Is there a gap in a qutrit chain with the moves 01 ↔ 10 and 12 ↔ 21?

Each site of an infinite chain has the states |0⟩, |1⟩, |2⟩, and H = Σhᵢ, where hᵢ acts on 2 consecutive sites as P₁ + P₂ + P₃, with orthogonal projectors on
P₁: |01⟩ − 2|10⟩
P₂: |12⟩ − 3|21⟩
P₃: the span of |02⟩, |11⟩, |20⟩
Bound Δ, the infimum of the positive spectrum over all finite defects and domain walls between zero-energy states.

All bounds are rounded outwards (lower ones down, upper ones up). The percentage width comes from the printed bounds, as does the percentage after “at least”, which is rounded down.

The moves conserve the counts N(1) and N(2). Up to period 3, the repeating patterns on which no term acts are 0 and 2.

Upper bounds. H maps a finite defect in such patterns only to other shapes and positions of it, and any positive level among these is at least Δ (z is the Bloch phase per step, tried at ±1). A search of hundreds of defects for low levels gave these examples:
- …000 222… cannot move. On it H = 1.
- …222 1 222… only hops, in steps of 1. On it 10H = 10 − 3z − 3z⁻¹. At z = 1 this is 2/5.
- …000 1 000… only hops, in steps of 1. On it 5H = 5 − 2z − 2z⁻¹. At z = 1 this is 1/5.
- …000 1 222… reaches more than 1000 shapes. Keeping 3, 10, 40, 200, 1000 of them, always adding the narrowest neighbour (widths up to 2, 6, 21, 101, 501), and minimizing ⟨H²⟩/⟨H⟩, which ignores zero modes, gives Δ ≤ 0.219, 0.15835, 0.15835, 0.15835, 0.15835.

On 3 sites, h₁+h₂ splits the strings on which it acts into connected classes:
001 010 100: [[1,−2,0], [−2,5,−2], [0,−2,4]]/5, eigenvalues 0, 3/5, 7/5
002 (and 3 more with this spectrum): 1
011 101 110: [[6,−2,0], [−2,5,−2], [0,−2,9]]/5, eigenvalues 3/5, 7/5, 2
012 021 102: [[3,−3,−4], [−3,19,0], [−4,0,18]]/10, characteristic polynomial (x − 2)(25x² − 50x + 7), eigenvalues (5 − 3√2)/5, (5 + 3√2)/5, 2
020 (and 2 more with this spectrum): 2
112 121 211: [[11,−3,0], [−3,10,−3], [0,−3,19]]/10, eigenvalues 7/10, 13/10, 2
120 201 210: [[11,0,−3], [0,12,−4], [−3,−4,17]]/10, characteristic polynomial (x − 2)(50x² − 100x + 49), eigenvalues (10 − √2)/10, (10 + √2)/10, 2
122 212 221: [[1,−3,0], [−3,10,−3], [0,−3,9]]/10, eigenvalues 0, 7/10, 13/10

A short certificate, checked exactly, is M = 0.25{h₁,h₂} + 0.48{h₂,h₃} + 0.27{h₃,h₄} + 0.55{h₁,h₃} + 0.45{h₂,h₄} + {h₁,h₄} + ΣᵢΣ_P aᵢ(P) Pᵢ ≥ 0, where h = ΣP:
projector | a₁, a₂, a₃, a₄ | 1 − Σa
P₁ | 0.22, 0.38, 0.25, 0.09 | 0.06
P₂ | 0.04, 0.2, 0.38, 0.32 | 0.06
P₃ | 0.04, 0.35, 0.45, 0.1 | 0.06
The anticommutators have total weight 1 at each distance up to 3, as in H², and farther terms commute and have products ≥ 0. So the translates of M add up to at most H² − 0.06H, and Δ ≥ 0.06.

Lower bounds. Let εₘ be the least nonzero level of m consecutive terms with open ends. Terms more than 1 apart commute, so their products are ≥ 0, and ‖h‖ ≤ 1. Squaring the block and adding its translates, as Knabe did, then gives Δ ≥ (mεₘ − 1)/(m − 1). Gosset and Mozgunov's weights j(m + 1 − j) on the terms give (ε₇ − 1/12) at m = 7. More flexibly, a semidefinite program makes Σᵢⱼhᵢhⱼ/(m − |i − j|) − γΣhᵢ/m + Y⊗1 − 1⊗Y ≥ 0 on the block, where Y acts on the excited states of m − 1 terms, within each class of strings that they connect. Over all translates Y cancels and only distant products are missing, so H² ≥ γH and Δ ≥ γ.
m | largest matrix | εₘ ≥ | in the class of | Knabe | Gosset–Mozgunov | unknowns in Y | γ | seconds
2 | 3 | 0.1514 | 012 | none | none | 5 | fails (≈ −0.20) | 0.02
3 | 6 | 0.1527 | 0122 | none | none | 37 | 0.126 | 0.1
4 | 10 | 0.1527 | 01222 | none | none | 191 | 0.1512 | 0.4
5 | 20 | 0.1527 | 012222 | none | 0.0107 | 951 | 0.1569 | 1
6 | 35 | 0.1527 | 0122222 | none | 0.0472 | 4845 | 0.15811 | 22
7 | 70 | 0.1527 | 01222222 | 0.0114 | 0.0693 | – | not run | 0.8

What mattered at m = 5. Each version of that inequality is limited by a worst block state (uncertified), whose products at distance 0, 1, … add up to about the best γ, in units of its energy. With Y = 0 it has 49, 51, <1, ≈0, ≈0% of its energy on successive terms, whereas Y forces equal shares.
version | % of its energy in the leading parts of h | products by distance | γ
Y = 0 | P₃: 53, P₁: 32, P₂: 15 | 1.000, −1.066, 0.010, 0.0003, ≈0 | none
no products beyond distance 1 | P₃: 46, P₁: 38, P₂: 16 | 1.0000, −0.9286 | 0.0714
full | P₃: 49, P₁: 36, P₂: 15 | 1.000, −0.885, 0.041, 0.001, ≈0 | 0.1569

So 0.15811 ≤ Δ ≤ 0.15835, a width of 0.15% of the upper bound. The level ε₇ ≤ 0.1528, with 49, 51, <1, ≈0, ≈0, ≈0, ≈0% of its energy on successive terms, lies at least 3.3% below Δ: the ends put it inside the bulk gap.